Casimir inequalities for a spin-½ Heisenberg strip with three sites, six squares and one hexagon per cell

Each cell n ∈ ℤ has spins aₙ, bₙ and cₙ of length ½ (ħ = 1), and

H = Σₙ [aₙ·bₙ + aₙ·cₙ + cₙ·aₙ₊₂ + aₙ·aₙ₊₁ + bₙ·bₙ₊₁ + cₙ·cₙ₊₁].

Bound the ground-state energy per cell, e, in exact rationals by adding angular momenta.

Bounds and percentage ranges are rounded outwards (lower ends down, upper ends up). The gap and percentages come from the printed bounds.

Averaged over n, let x = ⟨aₙ·bₙ⟩, y = ⟨aₙ·cₙ + cₙ·aₙ₊₂⟩/2, z = ⟨aₙ·aₙ₊₁⟩, u = ⟨bₙ·bₙ₊₁⟩ and v = ⟨cₙ·cₙ₊₁⟩, so that e = x + 2y + z + u + v. A block here is two groups of spins, with one coupling inside each and one between them. The pairs in a group of total length A add up to [A(A + 1) − Σs(s + 1)]/2, and groups of lengths A ≥ B have a scalar product in [−B(A + 1), AB]. A block's lowest level, averaged over its images under the lattice's symmetries, is a linear inequality on the means, and a linear program combines these.

Single bonds give x ≥ −3/4, y ≥ −3/4, z ≥ −3/4, u ≥ −3/4 and v ≥ −3/4, so e ≥ −3/4 − 3/2 − 3/4 − 3/4 − 3/4 = −9/2 = −4.5.

Blocks of three spins:
- b₂·(b₁ + a₂) ≥ −½×(1 + 1), so x + u ≥ −1 (the last optimum had −3/2).
- c₁·(a₁ + a₃) ≥ −½×(1 + 1), so y ≥ −1/2 (was −3/4).
- a₂·(a₁ + a₃) ≥ −½×(1 + 1), so z ≥ −1/2 (was −3/4).
- c₂·(c₁ + c₃) ≥ −½×(1 + 1), so v ≥ −1/2 (was −3/4).
Then e = (x + u) + 2y + z + v ≥ −1 − 1 − 1/2 − 1/2 = −3. An optimal point is x = −1/2, y = −1/2, z = −1/2, u = −1/2, v = −1/2.

Blocks of four spins:
- a₃·(c₁ + b₃ + c₃) ≥ −½×(3/2 + 1), so x + 2y ≥ −5/4 (was −3/2).
- b₂·(b₁ + a₂ + b₃) ≥ −½×(3/2 + 1), so x + 2u ≥ −5/4 (was −3/2).
- a₂·(a₁ + c₂ + a₃) ≥ −½×(3/2 + 1), so y + 2z ≥ −5/4 (was −3/2).
- c₂·(c₁ + a₂ + c₃) ≥ −½×(3/2 + 1), so y + 2v ≥ −5/4 (was −3/2).
Then e = (1/2)(x + 2y) + (1/2)(x + 2u) + (1/2)(y + 2z) + (1/2)(y + 2v) ≥ −5/8 − 5/8 − 5/8 − 5/8 = −5/2 = −2.5. An optimal point is x = −5/12, y = −5/12, z = −5/12, u = −5/12, v = −5/12.

Blocks of five spins:
- a₂·(a₁ + b₂ + c₂ + a₃) ≥ −½×(2 + 1), so x + y + 2z ≥ −3/2 (was −5/3).
- a₃·(c₁ + a₂ + b₃ + c₃) ≥ −½×(2 + 1), so x + 2y + z ≥ −3/2 (was −5/3).
- a₃·(c₁ + a₂ + c₃ + a₄) ≥ −½×(2 + 1), so y + z ≥ −3/4 (was −5/6).
- c₂·(c₁ + a₂ + c₃ + a₄) ≥ −½×(2 + 1), so y + v ≥ −3/4 (was −5/6).
Then e = (1/4)(x + y + 2z) + (1/4)(x + 2y + z) + (1/2)(x + 2u) + (1/4)(y + z) + (y + v) ≥ −3/8 − 3/8 − 5/8 − 3/16 − 3/4 = −37/16 = −2.3125. An optimal point is x = −3/8, y = −3/8, z = −3/8, u = −7/16, v = −3/8.

Blocks of six spins:
- a₃·(c₁ + a₂ + b₃ + c₃ + a₄) ≥ −½×(5/2 + 1), so x + 2y + 2z ≥ −7/4 (was −15/8).
Then e = (1/2)(x + 2y + 2z) + (1/2)(x + 2u) + (y + v) ≥ −7/8 − 5/8 − 3/4 = −9/4 = −2.25. An optimal point is x = −1/4, y = −1/4, z = −1/2, u = −1/2, v = −1/2.

All two-group blocks of up to six among nine consecutive spins (ordered a₁, b₁, c₁, a₂, …), with 18 unknowns, stay at −9/4.

From above, take products of blocks in which two groups at full length are coupled to their least total spin. The projection theorem gives the moments, and a bond between blocks has their product. Periods of 1, 2 and 3 cells were searched.
- Single spins, repeated every two cells: point a₁, b₂, c₂ up and b₁, c₁, a₂ down. Then x = −1/4, y = −1/4, z = −1/4, u = −1/4 and v = −1/4, so e ≤ −3/2 = −1.5.
- Pairs: nothing lower was found.
- Up to four spins: nothing lower was found.

Numerically, weighted clusters of 13 spins certify e ≥ −2.141 (1 s for the best cluster tried), and a matrix-product state of bond dimension 32 certifies e ≤ −2.041 (1 s). The gap between the rational bounds −9/4 and −3/2 is 0.750, about 37% of |e| ≈ 2.041. By the numerical bounds, the rational lower bound's own error is 14 to 28% of that gap.

The matrix-product state has x = −0.336, y = −0.326, z = −0.311, u = −0.387 and v = −0.356 (uncertified). Its excess over −9/4, which includes its own error, is the sum of each inequality's slack times its multiplier:

inequality | slack | multiplier | product
x + 2y + 2z ≥ −7/4 | 0.140 | 1/2 | 0.070
x + 2u ≥ −5/4 | 0.140 | 1/2 | 0.070
y + v ≥ −3/4 | 0.068 | 1 | 0.068

These products, from the rounded means, add up to 0.208.

With coupling J on the v bonds, e = x + 2y + z + u + Jv. The inequalities above give:

J | optimal x, y, z, u, v | e ≥
0 to 1 | −1/4, −1/2, −1/4, −1/2, −1/4 | −2 − (1/4)J
1 to 4 | −1/4, −1/4, −1/2, −1/2, −1/2 | −7/4 − (1/2)J